Completing the square for a linear rotor in an axial field

(a) A linear rotor has H = L² + V with V = 10 cos²θ + 4 cos⁴θ, in units of its rotational constant. E₀ is its lowest energy. Bound E₀ from below by factorizing H, and from above by a trial state.
(b) As in (a), with V = 16 cos²θ + 4 cos⁴θ.

Bounds are rounded outwards (lower ones down, upper ones up). Gaps, and the percentages by which bounds miss, come from the rounded numbers as printed.

(a) The ground state has no node, so work among functions of θ alone. Here ∇²ψ = ψ″ + ψ′ cot θ, with weight sin θ. With c = cos θ ∈ [−1, 1], V = 4c⁴ + 10c².

For real W(θ), integrating ‖ψ′ + Wψ‖² by parts gives H = A†A + U, with A = d/dθ + W and U = V + div W − W², where div W = W′ + W cot θ. As A†A ≥ 0, E₀ ≥ inf U, and a number lies under U if the difference can be written with no negative term.

With W = ac sin θ, U = (a² + 4)c⁴ + (−a² + 3a + 10)c² − a, and inf U is largest near a = −2.37. For W = −(5c/2) sin θ,
  div W = 5/2 − 15c²/2 and W² = 25c²/4 − 25c⁴/4
  U = 41c⁴/4 − 15c²/4 + 5/2
  U − 17/8 = 41c⁴/4 − 15c²/4 + 3/8 = (75/8)(c² − 1/5)² + 7c⁴/8 ≥ 0
so E₀ ≥ 17/8 = 2.125.

With W = (bc³ + ac) sin θ, U = b²c⁸ + (2ab − b²)c⁶ + (a² − 2ab + 5b + 4)c⁴ + (−a² + 3a − 3b + 10)c² − a, and inf U is largest near a = −2.48 and b = −1.43. For W = (−22c³/15 − 37c/15) sin θ,
  div W = −22c⁴/3 − 3c² + 37/15 and W² = −484c⁸/225 − 1144c⁶/225 + 259c⁴/225 + 1369c²/225
  U = 484c⁸/225 + 1144c⁶/225 − 1009c⁴/225 + 206c²/225 + 37/15
  U − 37/15 = c²(c² − 1/3)²(484c²/225 + 149/27) + c²(c² − 47/90)² + 721c²/24300 ≥ 0
so E₀ ≥ 37/15 > 2.46666.

Upper bound. The mean energy of any trial state is at least E₀. Take ψ = 1 − 5c²/6, so that ψ′ = (5c/3) sin θ. Averaging over the normalized measure, ⟨cⁿ⁺²⟩/⟨cⁿ⟩ = (n + 1)/(n + 3) and odd moments vanish, so ⟨c²⟩ = 1/3, ⟨c⁴⟩ = 1/5, ⟨c⁶⟩ = 1/7 and ⟨c⁸⟩ = 1/9. Then
  norm = ⟨25c⁴/36 − 5c²/3 + 1⟩ = 5/36 − 5/9 + 1 = 7/12
  kinetic = ⟨−25c⁴/9 + 25c²/9⟩ = −5/9 + 25/27 = 10/27
  potential = ⟨25c⁸/9 + 5c⁶/18 − 38c⁴/3 + 10c²⟩ = 25/81 + 5/126 − 38/15 + 10/3 = 6511/5670
and E₀ ≤ (10/27 + 6511/5670)/(7/12) = 17222/6615 < 2.60348.

A more flexible state does better. Take ψ = 1 − 5c²/4 + 5c⁴/12, so that ψ′ = (5c/2 − 5c³/3) sin θ. With ⟨c¹⁰⟩ = 1/11 and ⟨c¹²⟩ = 1/13 as well,
  norm = ⟨25c⁸/144 − 25c⁶/24 + 115c⁴/48 − 5c²/2 + 1⟩ = 25/1296 − 25/168 + 23/48 − 5/6 + 1 = 1171/2268
  kinetic = ⟨−25c⁸/9 + 100c⁶/9 − 175c⁴/12 + 25c²/4⟩ = −25/81 + 100/63 − 35/12 + 25/12 = 505/1134
  potential = ⟨25c¹²/36 − 175c¹⁰/72 − 5c⁸/6 + 335c⁶/24 − 21c⁴ + 10c²⟩ = 25/468 − 175/792 − 5/54 + 335/168 − 21/5 + 10/3 = 234391/270270
and E₀ ≤ (505/1134 + 234391/270270)/(1171/2268) < 2.54221.

So 2.46666 ≤ E₀ ≤ 2.54221, a gap of 3.0% of the zero-point energy. Numerically (uncertified) E₀ ≈ 2.542092. On the same scale the lower bounds 2.12500 and 2.46666 miss it by 16% and 3.0%, and the upper bounds 2.60348 and 2.54221 by 2.4% and 0.0046%. In the numerical state, and for the last W, ⟨A†A⟩ makes up 6% of E₀ − 37/15 and ⟨U − 37/15⟩ the other 94%.

(b) With c = cos θ ∈ [−1, 1], V = 4c⁴ + 16c².

With W = ac sin θ, U = (a² + 4)c⁴ + (−a² + 3a + 16)c² − a, and inf U is largest near a = −3.14. For W = −3c sin θ,
  div W = 3 − 9c² and W² = 9c² − 9c⁴
  U = 13c⁴ − 2c² + 3
  U − 38/13 = 13c⁴ − 2c² + 1/13 = 13(c² − 1/13)² ≥ 0
so E₀ ≥ 38/13 > 2.9230.

With W = (bc³ + ac) sin θ, U = b²c⁸ + (2ab − b²)c⁶ + (a² − 2ab + 5b + 4)c⁴ + (−a² + 3a − 3b + 16)c² − a, and inf U is largest near a = −3.26 and b = −1.76. For W = (−89c³/50 − 163c/50) sin θ,
  div W = −89c⁴/10 − 111c²/25 + 163/50 and W² = −7921c⁸/2500 − 21093c⁶/2500 + 489c⁴/500 + 26569c²/2500
  U = 7921c⁸/2500 + 21093c⁶/2500 − 2939c⁴/500 + 2331c²/2500 + 163/50
  U − 13/4 = c²(c² − 3/10)²(7921c²/2500 + 32307/3125) + 9947c⁴/250000 + 153c²/78125 + 1/100 ≥ 0
so E₀ ≥ 13/4 = 3.25.

Upper bound. Take ψ = 1 − c², so that ψ′ = 2c sin θ. Averaging over the normalized measure, ⟨cⁿ⁺²⟩/⟨cⁿ⟩ = (n + 1)/(n + 3) and odd moments vanish, so ⟨c²⟩ = 1/3, ⟨c⁴⟩ = 1/5, ⟨c⁶⟩ = 1/7 and ⟨c⁸⟩ = 1/9. Then
  norm = ⟨c⁴ − 2c² + 1⟩ = 1/5 − 2/3 + 1 = 8/15
  kinetic = ⟨−4c⁴ + 4c²⟩ = −4/5 + 4/3 = 8/15
  potential = ⟨4c⁸ + 8c⁶ − 28c⁴ + 16c²⟩ = 4/9 + 8/7 − 28/5 + 16/3 = 416/315
and E₀ ≤ (8/15 + 416/315)/(8/15) = 73/21 < 3.4762.

A more flexible state does better. Take ψ = 1 − 31c²/20 + 13c⁴/20, so that ψ′ = (31c/10 − 13c³/5) sin θ. With ⟨c¹⁰⟩ = 1/11 and ⟨c¹²⟩ = 1/13 as well,
  norm = ⟨169c⁸/400 − 403c⁶/200 + 1481c⁴/400 − 31c²/10 + 1⟩ = 169/3600 − 403/1400 + 1481/2000 − 31/30 + 1 = 14687/31500
  kinetic = ⟨−169c⁸/25 + 572c⁶/25 − 2573c⁴/100 + 961c²/100⟩ = −169/225 + 572/175 − 2573/500 + 961/300 = 9053/15750
  potential = ⟨169c¹²/100 − 13c¹⁰/10 − 1743c⁸/100 + 1171c⁶/25 − 228c⁴/5 + 16c²⟩ = 13/100 − 13/110 − 581/300 + 1171/175 − 228/25 + 16/3 = 5659/5775
and E₀ ≤ (9053/15750 + 5659/5775)/(14687/31500) < 3.3345.

So 3.2500 ≤ E₀ ≤ 3.3345, a gap of 2.5% of the zero-point energy. Numerically (uncertified) E₀ ≈ 3.33264. On the same scale the lower bounds 2.9230 and 3.2500 miss it by 12% and 2.5%, and the upper bounds 3.4762 and 3.3345 by 4.3% and 0.056%. In the numerical state, and for the last W, ⟨A†A⟩ makes up 8% of E₀ − 13/4 and ⟨U − 13/4⟩ the other 92%.